Handy–Bessis bounds for the potential 4/r − 4r + r² (five dimensions, ℓ = 1)

A particle in five dimensions has H = p² + V(r), with V = 4/r − 4r + r² and ħ = 2m = 1. Its angular momentum is ℓ = 1. Bound the lowest level of this sector, E₀.

Bounds, including derived ones, are rounded outwards (lower ones down, upper ones up). Widths and widening factors come from the printed numbers, and keep two significant digits.

The reduced radial function u obeys −u″ + Uu = Eu, with U = 6r⁻² + 4r⁻¹ − 4r + r², and vanishes at the origin like r³. The lowest state has no node, so μₜ = ∫rᵗ Gu dr, with G = r³, are the moments of a positive measure. For a test function Gh, (H − E)Gh = GR with
  R = −h″ − 6r⁻¹h′ + (r² − 4r + 4r⁻¹ − E)h.
At E = E₀, ∫GRu dr = 0. Taking h = rᵗ gives
  μₜ₊₂ − 4μₜ₊₁ − Eμₜ + 4μₜ₋₁ − t(t + 5)μₜ₋₂ = 0
With μ₀ = 1, in terms of E, μ₁ and μ₋₁,
  μ₂ = E + 4μ₁ − 4μ₋₁
  μ₃ = −4 + 4E + 16μ₁ + Eμ₁ − 10μ₋₁
  μ₄ = −2 + 16E + E² + 60μ₁ + 8Eμ₁ − 40μ₋₁ − 4Eμ₋₁
  μ₅ = −8 + 56E + 8E² + 248μ₁ + 48Eμ₁ + E²μ₁ − 144μ₋₁ − 26Eμ₋₁

Their Hankel matrix must be positive, also when weighted by r⁻¹. For instance,
  μ₂ − μ₁² = E + 4μ₁ − 4μ₋₁ − μ₁² ≥ 0
  μ₁μ₃ − μ₂² = −E² − 4μ₁ − 4Eμ₁ + 8Eμ₋₁ + Eμ₁² + 22μ₁μ₋₁ − 16μ₋₁² ≥ 0
Where that fails, some h has R > 0, which the integral above forbids at E₀. At E = −0.7,
  h = r² − 10r + 25.5
  h′ = 2r − 10
  h″ = 2
  R = r⁴ − 14r³ + 66.2r² − 105r − 36.15 + 162r⁻¹
R is positive for r > 0, with minimum 0.21 at r ≈ 2.50. As h > 0 too, the local energy E + R/h exceeds E, and E₀ > −0.7 (Barta).
At E = 1.5,
  h = r⁴ − 15r³ + 76r² − 133r + 17.3
  h′ = 4r³ − 45r² + 152r − 133
  h″ = 12r² − 90r + 152
  R = r⁶ − 19r⁵ + 134.5r⁴ − 410.5r³ + 339.3r² + 794.3r − 1621.95 + 867.2r⁻¹
R is positive for r > 0, with minimum 0.37 at r ≈ 3.86. Here h changes sign at r ≈ 0.141 and 4.31. Kept only where h < 0, so that hR < 0, the test function is a trial state of energy below E, so E₀ < 1.5.
The table has the best bounds found as more moments are used, each with an exactly checked h. Diagonalization guides the search for E. The interval's width is relative to the first excitation energy in this sector, E₁ − E₀ ≈ 2.66.

moments up to | matrix size | E₀ | width | seconds
r² | 2 | ≥ −2.2 | — | 0.03
r⁴ | 3 | ≥ −0.5 | — | 0.03
r⁶ | 4 | [−0.39, 1.1] | 0.56 | 0.03
r⁸ | 5 | [−0.10, 0.29] | 0.15 | 0.04
r¹⁰ | 6 | [0.068, 0.17] | 0.038 | 0.04
r¹² | 7 | [0.072, 0.100] | 0.011 | 0.04
r¹⁴ | 8 | [0.0916, 0.099] | 0.0028 | 0.05
r¹⁶ | 9 | [0.0928, 0.0946] | 6.8×10⁻⁴ | 0.06
r²⁰ | 11 | [0.093689, 0.09376] | 2.7×10⁻⁵ | 0.09
r²⁴ | 13 | [0.0937019, 0.0937057] | 1.4×10⁻⁶ | 0.1
r²⁸ | 15 | [0.09370330, 0.09370343] | 4.9×10⁻⁸ | 0.2

With moments up to r¹⁰: leaving out the matrix weighted by r⁻¹ widens the interval to [−0.20, 15.4], by a factor of 150. Any positive factor may multiply both the measure and the test function, which changes the recursion. With moments up to r¹⁰, and factors scaled to the diagonalized state's size:

factor | E₀ | width
exp(−0.5r) | [0.04, 0.110] | 0.026
exp(−1.3r) | [0.084, 0.134] | 0.019
exp(−3r) | [0.077, 0.140] | 0.024
exp(−0.1r²) | [0.077, 0.0968] | 0.0074
exp(−0.2r²) | [0.09326, 0.0967] | 0.0013
exp(−0.6r²) | ≤ 0.129 | —

With the factor exp(−0.2r²),
  R = −h″ + (0.8r − 6r⁻¹)h′ + (0.84r² − 4r + 2.8 + 4r⁻¹ − E)h
  0.84μₜ₊₂ − 4μₜ₊₁ + [0.4(2t + 7) − E]μₜ + 4μₜ₋₁ − t(t + 5)μₜ₋₂ = 0
At E = 0.06,
  h = r⁴ − 11r³ + 37r² − 38.8r + 35
  h′ = 4r³ − 33r² + 74r − 38.8
  h″ = 12r² − 66r + 74
  R = 0.84r⁶ − 13.24r⁵ + 81.02r⁴ − 233.132r³ + 265.18r² + 134.648r − 577.3 + 372.8r⁻¹
R is positive for r > 0, with minimum 0.070 at r ≈ 2.57. Also h > 0, so E₀ > 0.06.
At E = 0.098,
  h = r⁶ − 16.5r⁵ + 100r⁴ − 269.7r³ + 367r² − 420r
  h′ = 6r⁵ − 82.5r⁴ + 400r³ − 809.1r² + 734r − 420
  h″ = 30r⁴ − 330r³ + 1200r² − 1618.2r + 734
  R = 0.84r⁸ − 17.86r⁷ + 157.502r⁶ − 733.131r⁵ + 1845.28r⁴ − 1971.8094r³ − 1419.966r² + 6469.96r − 6818 + 2520r⁻¹
R is positive for r > 0, with minimum 0.17 at r ≈ 3.32. Here h changes sign at r ≈ 5.31, so E₀ < 0.098.

moments up to | E₀ with this factor | width | seconds
r² | ≥ −0.40 | — | 0.01
r⁴ | [−0.40, 0.26] | 0.25 | 0.03
r⁶ | [0.072, 0.25] | 0.067 | 0.05
r⁸ | [0.072, 0.0969] | 0.0094 | 0.06
r¹⁰ | [0.09326, 0.0967] | 0.0013 | 0.06
r¹² | [0.09333, 0.09377] | 1.7×10⁻⁴ | 0.06
r¹⁴ | [0.093694, 0.093747] | 2.0×10⁻⁵ | 0.06
r¹⁶ | [0.0936986, 0.0937047] | 2.3×10⁻⁶ | 0.09
r²⁰ | [0.09370334, 0.09370342] | 3.0×10⁻⁸ | 0.1

E₀ is concave in the coefficient of r in V, with slope ⟨r⟩. The same method gives E₀ ≥ −0.181731 at −4.1 and E₀ ≥ 0.3663432 at −3.9. The chords to E₀ ≤ 0.09370342 at −4 put ⟨r⟩ in [2.726, 2.755], and diagonalization gives 2.740.

Let E* be the lowest level for ℓ = 2. With test functions r⁴ exp(−0.2r²) h,
  R = −h″ + (0.8r − 8r⁻¹)h′ + (0.84r² − 4r + 3.6 + 4r⁻¹ − E)h
  0.84μₜ₊₂ − 4μₜ₊₁ + [0.4(2t + 9) − E]μₜ + 4μₜ₋₁ − t(t + 7)μₜ₋₂ = 0
  μ₂ = (−90 + 25E + 100μ₁ − 100μ₋₁)/21
  μ₃ = (−11100 + 2500E + 7690μ₁ + 525Eμ₁ − 5800μ₋₁)/441
  μ₄ = (−665850 + 134500E + 13125E² + 451900μ₁ + 105000Eμ₁ − 307000μ₋₁ − 52500Eμ₋₁)/9261
At E = 0.91,
  h = r⁴ − 10r³ + 28r² − 18r + 35
  h′ = 4r³ − 30r² + 56r − 18
  h″ = 12r² − 60r + 56
  R = 0.84r⁶ − 12.4r⁵ + 69.41r⁴ − 174.02r³ + 137.52r² + 209.18r − 481.85 + 284r⁻¹
R is positive for r > 0, with minimum 0.31 at r ≈ 2.70. Also h > 0, so E* > 0.91.
At E = 1.14,
  h = r⁴ − 30r³ + 300r² − 970r + 540
  h′ = 4r³ − 90r² + 600r − 970
  h″ = 12r² − 180r + 600
  R = 0.84r⁶ − 29.2r⁵ + 377.66r⁴ − 2156.6r³ + 5387.6r² − 3222.2r − 7951.6 + 9920r⁻¹
R is positive for r > 0, with minimum 12 at r ≈ 3.70. Here h changes sign at r ≈ 0.697 and 4.77, so E* < 1.14.
Moments up to r²⁰ put E* in [0.96824709, 0.96824714], and E* − E₀ in [0.87454367, 0.87454380].